Ground-state bootstrap of coupled anharmonic modes

On the whole of ℝ², with ħ = 1, H = ½(p_x² + p_y²) + V and
  V = 0.5x² + 0.25y⁴ + xy − 0.5y³.
Bound the ground energy E₀ on both sides.

Bounds, including derived ones, are rounded outwards (lower ones down, upper ones up). Widths and growth factors come from the printed numbers, and keep two significant digits.

The partial derivatives of V are
  V_x = x + y
  V_y = y³ − 1.5y² + x
Stationarity, ⟨[H, O]⟩ = 0, gives
  O = xp_x: ⟨p_x²⟩ = ⟨x²⟩ + ⟨xy⟩
  O = yp_y: ⟨p_y²⟩ = ⟨y⁴⟩ − 1.5⟨y³⟩ + ⟨xy⟩
  O = p_x: ⟨x⟩ + ⟨y⟩ = 0
  O = p_y: ⟨y³⟩ − 1.5⟨y²⟩ + ⟨x⟩ = 0
So E₀ = ⟨ε⟩, with ε = 0.75y⁴ − 1.25y³ + x² + 2xy.

Every state has ⟨O†O⟩ ≥ 0, and the ground state also has ⟨O†[H, O]⟩ ≥ 0, as O cannot lower its energy. For O = ∂_x + W, with a polynomial W, these are ⟨P⟩ ≥ 0 and ⟨N⟩ ≥ 0, where
  P = xV_x + W² − W_x, N = ½V_xx − 2WV_x + 0.5|∇W|², and likewise in the other variables.

From above:
  O = ∂_x + 0.947x + 0.23y − 0.079y² + 0.028y³: N₁ = −0.056xy³ − 0.052472y⁴ + 0.158xy² + 0.144728y³ − 1.894x² − 2.354xy − 0.428198y² − 0.03634y + 0.9748545
  O = ∂_y + 0.633 + 0.435x + 1.81y − 0.733y² + 0.027y³: P₂ = 0.000729y⁶ − 0.039582y⁵ + 0.02349xy³ + 1.635029y⁴ − 0.63771xy² − 4.119278y³ + 0.189225x² + 2.5747xy + 2.267122y² + 0.55071x + 3.75746y − 1.409311
  O = ∂_y + 0.309x + 1.61y − 0.08y² + 0.039y³: N₃ = −0.078y⁶ + 0.277y⁵ − 0.696xy³ − 3.4531555y⁴ + 1.087xy² + 4.81128y³ − 0.618x² − 3.22xy + 1.70117y² − 1.7576y + 1.3437905
  −ε − 0.9N₁ − 0.2P₂ − 0.4N₃ + 0.4V_x − 0.5V_y = 0.0310542y⁶ − 0.1028836y⁵ + 0.324102xy³ + 0.3514812y⁴ − 0.449458xy² − 0.4809116y³ + 0.913955x² + 0.89166xy + 0.0014858y² − 0.210142x + 0.384254y − 1.13302305
This equals −1.57 + vᵀGv, where the positive pivots of G's Gaussian elimination show that it is a sum of squares:
  v = (y³, y², x, y, 1), G = [0.0310542, −0.0514418, 0.162051, 0.086, −0.002; −0.0514418, 0.1794812, −0.224729, −0.2384558, −0.19; 0.162051, −0.224729, 0.913955, 0.44583, −0.105071; 0.086, −0.2384558, 0.44583, 0.3814858, 0.192127; −0.002, −0.19, −0.105071, 0.192127, 0.43697695], pivots ≈ 0.031, 0.094, 0.048, 0.0096, 0.037
Hence E₀ ≤ 1.57.

Give weight 1 to y and weight 2 to x and each momentum. Both conditions, for all O up to a total weight, and stationarity, for products of two such O, form a semidefinite program in the moments. Its least and greatest ⟨H⟩ bound E₀, and its duals are checked exactly. The width between the bounds is relative to the zero-point energy, E₀ − min V ≈ 1.60.

constraints | free moments | lower | upper | width | seconds
⟨V⟩ with position moments only | 8 | −2.0001 | none | — | 0.01
weight 2, without ⟨O†[H, O]⟩ ≥ 0 | 6 | −0.4021 | none | — | 0.02
weight 2 (6 operators) | 7 | −0.4021 | 0.64 | 0.65 | 0.05
weight 3 (10 operators) | 15 | −0.3973 | −0.26 | 0.086 | 0.06
weight 4 (20 operators) | 24 | −0.3959980 | −0.395963 | 2.2×10⁻⁵ | 0.2
weight 5 (30 operators) | 42 | −0.39599493 | −0.39599452 | 2.6×10⁻⁷ | 0.6

Trial states give E₀ ≤ −0.350 (Hartree product) and E₀ ≤ −0.39599484 (44 oscillator states a variable). The bootstrap's upper bound passes the first at weight 4.

With constraints left out at weight 4, each bound's distance from the opposite end of the best interval, [−0.39599493, −0.39599484], grows by the factor in brackets:

restriction | lower | upper
no product of two momenta | −0.396071 (×24) | −0.39526 (×23)
⟨O†O⟩ only without momenta | −0.67 (×87000) | −0.10 (×9300)
⟨O†[H, O]⟩ ≥ 0 only to weight 3, stationarity kept | −0.3972 (×380) | −0.304 (×2900)
⟨O†O⟩ only to weight 3 | −0.396034 (×12) | −0.3904 (×180)
no O of weight 4 acts on y | −0.3973 (×410) | −0.296 (×3100)

The same constraints bound other means. The further columns are uncertified.

mean of | certified at weight 4 | a loose optimum at weight 2, without ⟨O†[H, O]⟩ ≥ 0 | Hartree product state
x | [−1.75055, −1.75033] | −1.75 | −1.78
y | [1.75033, 1.75055] | 1.75 | 1.78
x² | [3.63843, 3.63898] | 3.62 | 3.66
y² | [3.34207, 3.34249] | 3.32 | 3.41
xy | [−3.17035, −3.16984] | −3.15 | −3.16
x⁴ | [20.8452, 20.8490] | not fixed | 20.24
p_x² | [0.46858, 0.46864] | 0.47 | 0.50

The covariance of x and y is in [−0.1067, −0.1054], so they are anticorrelated. The variance of y is at least 0.277, so the dipole sum rule makes its polarizability at least 4 × 0.277² ≥ 0.306. The harmonic approximation min V + ½Σω, with min V ≈ −2 and ω ≈ 0.899, 2.488, gives −0.3065, which is provably too high.